Testing eleven moments of two boson modes

The a are boson annihilation operators. Does any state have these means?
  (a) ⟨a₁⁴⟩ = 0.2, ⟨a₁a₂⟩ = 0.66, ⟨a₁²a₂⟩ = 0.3, ⟨a₁†a₁⟩ = 0.1, ⟨a₂†a₂⟩ = 0.48, ⟨a₂†a₁²⟩ = −0.6, ⟨a₂†a₁³⟩ = 0, ⟨a₂†²a₁⟩ = 0.08, ⟨a₁†²a₁²⟩ = 0.2, ⟨a₁†a₁²a₂⟩ = −0.1, ⟨a₁†a₂†a₁a₂⟩ = 0.36
  (b) ⟨a₁⁴⟩ = −0.4, ⟨a₁a₂⟩ = −0.4, ⟨a₁²a₂⟩ = 0.3, ⟨a₁†a₁⟩ = 0.7, ⟨a₂†a₂⟩ = 0.9, ⟨a₂†a₁²⟩ = −0.2, ⟨a₂†a₁³⟩ = 0.3, ⟨a₂†²a₁⟩ = 0, ⟨a₁†²a₁²⟩ = 0.1, ⟨a₁†a₁²a₂⟩ = 0.2, ⟨a₁†a₂†a₁a₂⟩ = 0.1
  (c) ⟨a₁⁴⟩ = −0.7, ⟨a₁a₂⟩ = −0.2, ⟨a₁²a₂⟩ = −0.6, ⟨a₁†a₁⟩ = 1.06, ⟨a₂†a₂⟩ = 0.52, ⟨a₂†a₁²⟩ = 0.28, ⟨a₂†a₁³⟩ = −0.3, ⟨a₂†²a₁⟩ = −0.6, ⟨a₁†²a₁²⟩ = 0.54, ⟨a₁†a₁²a₂⟩ = 0.8, ⟨a₁†a₂†a₁a₂⟩ = 0.36
  (d) ⟨a₁⁴⟩ = 0.6, ⟨a₁a₂⟩ = 0.04, ⟨a₁²a₂⟩ = 0.4, ⟨a₁†a₁⟩ = 0.64, ⟨a₂†a₂⟩ = 0.26, ⟨a₂†a₁²⟩ = 0.2, ⟨a₂†a₁³⟩ = 0.2, ⟨a₂†²a₁⟩ = 0.22, ⟨a₁†²a₁²⟩ = 0.2, ⟨a₁†a₁²a₂⟩ = −0.3, ⟨a₁†a₂†a₁a₂⟩ = 0.22

(a) For A = x₁·a₂† + x₂·a₁†² + x₃·a₁†a₂ + x₄·a₁² with real x, every state has ⟨A†A⟩ = xᵀMx ≥ 0. Here Mᵢⱼ is the real part of ⟨Oᵢ†Oⱼ⟩, for the operators O in A. The given means are real, so the adjoint of each operator has the same mean:
  M₁₁ = 1 + ⟨a₂†a₂⟩; M₁₂ = ⟨a₂†a₁²⟩; M₁₃ = ⟨a₂†²a₁⟩; M₁₄ = ⟨a₁²a₂⟩
  M₂₂ = 2 + 4⟨a₁†a₁⟩ + ⟨a₁†²a₁²⟩; M₂₃ = 2⟨a₁a₂⟩ + ⟨a₁†a₁²a₂⟩; M₂₄ = ⟨a₁⁴⟩
  M₃₃ = ⟨a₂†a₂⟩ + ⟨a₁†a₂†a₁a₂⟩; M₃₄ = ⟨a₂†a₁³⟩
  M₄₄ = ⟨a₁†²a₁²⟩
With the given numbers, M = [[1.48, −0.6, 0.08, 0.3], [−0.6, 2.6, 1.22, 0.2], [0.08, 1.22, 0.84, 0], [0.3, 0.2, 0, 0.2]]. No principal 2 × 2 minor is negative. Completing squares,
  50xᵀMx = (5/2)(3x₁ + 2x₂ + 2x₄)² + (1/42)(4x₁ + 61x₂ + 42x₃)² + (1/55398)(−2134x₁ + 1319x₂)² − (82003/2638)x₁².

The squared forms are independent, so a negative coefficient makes xᵀMx negative for some x, and no state has these means. For example, A = a₂† − 2a₁² − a₁†a₂ + a₁†² demands 3 − 4⟨a₁a₂⟩ + 4⟨a₁†a₁⟩ + 2⟨a₂†a₂⟩ − 2⟨a₂†²a₁⟩ − 4⟨a₁²a₂⟩ + 2⟨a₂†a₁²⟩ + 4⟨a₂†a₁³⟩ − 4⟨a₁⁴⟩ + ⟨a₁†a₂†a₁a₂⟩ − 2⟨a₁†a₁²a₂⟩ + 5⟨a₁†²a₁²⟩ ≥ 0, but 3 − 4·0.66 + 4·0.1 + 2·0.48 − 2·0.08 − 4·0.3 + 2·(−0.6) − 4·0.2 + 0.36 − 2·(−0.1) + 5·0.2 = −0.08.

(b) With the given numbers, M = [[1.9, −0.2, 0, 0.3], [−0.2, 4.9, −0.6, −0.4], [0, −0.6, 1, 0.3], [0.3, −0.4, 0.3, 0.1]]. Completing squares,
  10xᵀMx = (1/10)(−6x₂ + 10x₃ + 3x₄)² + (1/10)(30x₁ − 22x₂ + x₄)² − (1/3)(−64x₁ + 3x₂)² + (3883/3)x₁².

No state has these means: A = a₂† − 4a₁² + a₁†a₂ demands 1 + 2⟨a₂†a₂⟩ + 2⟨a₂†²a₁⟩ − 8⟨a₁²a₂⟩ − 8⟨a₂†a₁³⟩ + ⟨a₁†a₂†a₁a₂⟩ + 16⟨a₁†²a₁²⟩ ≥ 0, but 1 + 2·0.9 − 8·0.3 − 8·0.3 + 0.1 + 16·0.1 = −0.3.

(c) With the given numbers, M = [[1.52, 0.28, −0.6, −0.6], [0.28, 6.78, 0.4, −0.7], [−0.6, 0.4, 0.88, −0.3], [−0.6, −0.7, −0.3, 0.54]]. Completing squares,
  50xᵀMx = (1/27)(−30x₁ − 35x₂ − 15x₃ + 27x₄)² + (1/216)(96x₁ − 56x₂ − 105x₃)² + (16/1413)(157x₂ − 15x₃)² − (22511/1256)x₃².

No state has these means: A = a₂† + a₁² + a₁†a₂ demands 1 + 2⟨a₂†a₂⟩ + 2⟨a₂†²a₁⟩ + 2⟨a₁²a₂⟩ + 2⟨a₂†a₁³⟩ + ⟨a₁†a₂†a₁a₂⟩ + ⟨a₁†²a₁²⟩ ≥ 0, but 1 + 2·0.52 + 2·(−0.6) + 2·(−0.6) + 2·(−0.3) + 0.36 + 0.54 = −0.06.

(d) With the given numbers, M = [[1.26, 0.2, 0.22, 0.4], [0.2, 4.76, −0.22, 0.6], [0.22, −0.22, 0.48, 0.2], [0.4, 0.6, 0.2, 0.2]]. Completing squares,
  50xᵀMx = 10(2x₁ + 3x₂ + x₃ + x₄)² + (1/14)(−9x₁ − 41x₂ + 14x₃)² + (1/3374)(241x₁ − 1069x₂)² − (74895/241)x₂².

No state has these means: A = a₂† − 5a₁² + 2a₁†a₂ + a₁†² demands 3 + 8⟨a₁a₂⟩ + 4⟨a₁†a₁⟩ + 5⟨a₂†a₂⟩ + 4⟨a₂†²a₁⟩ − 10⟨a₁²a₂⟩ + 2⟨a₂†a₁²⟩ − 20⟨a₂†a₁³⟩ − 10⟨a₁⁴⟩ + 4⟨a₁†a₂†a₁a₂⟩ + 4⟨a₁†a₁²a₂⟩ + 26⟨a₁†²a₁²⟩ ≥ 0, but 3 + 8·0.04 + 4·0.64 + 5·0.26 + 4·0.22 − 10·0.4 + 2·0.2 − 20·0.2 − 10·0.6 + 4·0.22 + 4·(−0.3) + 26·0.2 = −0.66.